13 + 4 unequal charges on the sphere S⁴ with the logarithmic repulsion −ln r

17 classical particles lie on the unit sphere in ℝ⁵: 13 of kind A with charge q = 1 and 4 of kind B with charge q = 3. A pair at chord distance r has the energy qq′ times −ln r. Enclose the lowest total energy E₀.

Bounds are rounded outwards (lower ones down, upper ones up). Unless stated otherwise, gaps come from the printed bounds.

With t = x·y = 1 − r²/2, two unit charges have f(t) = −½ ln(2 − 2t). The zonal polynomials of S⁴ are P₁ = t, P₂ = (5t² − 1)/4, P₃ = (7t³ − 3t)/4, P₄ = (21t⁴ − 14t² + 1)/8, … By the addition theorem, Σ_ij z_i z_j P_k(t_ij) ≥ 0 for any weights z.

First take z = q. Then any h = Σ c_k P_k ≤ f with c₁, c₂, … ≥ 0 gives E₀ ≥ [625c₀ − 49h(1)]/2, as Σq = 25 and Σq² = 49. That is the Delsarte–Yudin problem for M = 625/49 ≈ 12.755 equal particles. If their low multipoles vanished, a particle's partners would have Σ t^j = M⟨t^j⟩ − 1, with the uniform average ⟨t^j⟩, that is −1, 1.551, −1, 0.0933, … The best h of degree m touches f at the nodes t of their Gauss or Radau rule, with weights w, and proves 24.5 Σ w f. The table uses the unrounded t and w.
m | t (w) | f(t) | lower bound
1 | −0.085 (11.76) | −0.3874 | −111.57
2 | −1 (1.52), 0.051 (10.23) | −0.6931, −0.3203 | −106.17
3 | −0.707 (2.86), 0.115 (8.89) | −0.6141, −0.2853 | −105.24

A single h touches f at the same t for all pairs, whatever their charges. Instead give pairs of the kinds a and b their own h_ab = c_ab + Σ G_k[a, b] P_k ≤ f. If the matrices G_k are positive semidefinite, each multipole term T_k = ½ Σ_ij q_i q_j G_k[a_i, a_j] P_k(t_ij) is nonnegative, and E is a constant plus Σ_pairs qq′(f − h_ab) + Σ T_k. A certificate of degree 3, checked in interval arithmetic, is
h_AA = −0.29179 + 0.5762 P₁ + 0.2458 P₂ + 0.0938 P₃
h_AB = −0.30112 + 0.5344 P₁ + 0.1824 P₂ + 0.0411 P₃
h_BB = −0.31384 + 0.4967 P₁ + 0.1354 P₂ + 0.0181 P₃
The G_k pass an exact positivity test, with determinants 0.00062, 1.2×10⁻⁵, 8.6×10⁻⁶. The constant is qq′c_ab for each pair, less ½q² Σ_k G_k[a, a] for each particle:
E₀ ≥ 78 × (−0.29179) + 156 × (−0.30112) + 54 × (−0.31384) − 6.5 × 0.9158 − 18 × 0.6502 = −104.338.

Semidefinite programs give the best certificates. The middle columns are the dual optimum's nearest shell with at least 0.05 partners, as t (partners), and are uncertified.
degree | A around A | A around B | B around B | lower bound | seconds
1 | −2×10⁻⁵ (12) | −0.091 (13) | −0.19 (3) | −111.30 | 0.04
2 | 0.196 (10.33) | 0.035 (11.05) | −0.148 (3) | −105.74 | 0.07
3 | 0.392 (6.18) | 0.058 (12.15) | −0.154 (2.36) | −104.328 | 0.1
4 | 0.379 (6.34) | 0.09 (10.84) | −0.141 (2.55) | −104.211 | 0.1
7 | 0.379 (6.34) | 0.09 (10.84) | −0.141 (2.54) | −104.211 | 0.2
14 | 0.379 (6.34) | 0.09 (10.84) | −0.141 (2.55) | −104.211 | 0.4

The best of 800 numerical descents has its nearest pairs in these ranges (up to four in a row).
pairs | t (partners) | energy of all such pairs
A around A | 0.51 to 0.47 (2.77), 0.36 to 0.34 (2.77), 0.09 (0.92), −0.12 (0.92) | −23.7767
A around B | 0.19 (1.5), 0.12 to 0.06 (5), −0.01 to −0.03 (4.5), −0.69 (0.5) | −56.7706
B around B | −0.06 to −0.09 (2.5), −0.97 (0.5) | −23.4959
So −104.211 ≤ E₀ ≤ −104.043. Relative to the correlation energy (the 24.42 saved over random positions), the gap is 4.9% with a single h of degree 3, and with matrices 30% at degree 1, 6.9% at 2, 1.2% at 3, 0.69% at 4, 0.69% at 7 and 0.69% at 14.

From unrounded values, the last gap comes from f − h on AA pairs (32%), T₄ (27%), f − h on AB pairs (23%), f − h on BB pairs (9%) and other terms, each no larger (9% in all). In the degree-14 certificate, the top eigenvectors of G₁, G₂, …, times the charges, weight a B 2.76, 2.1, 1.05, −0.57 times as much as an A, against the charge ratio 3.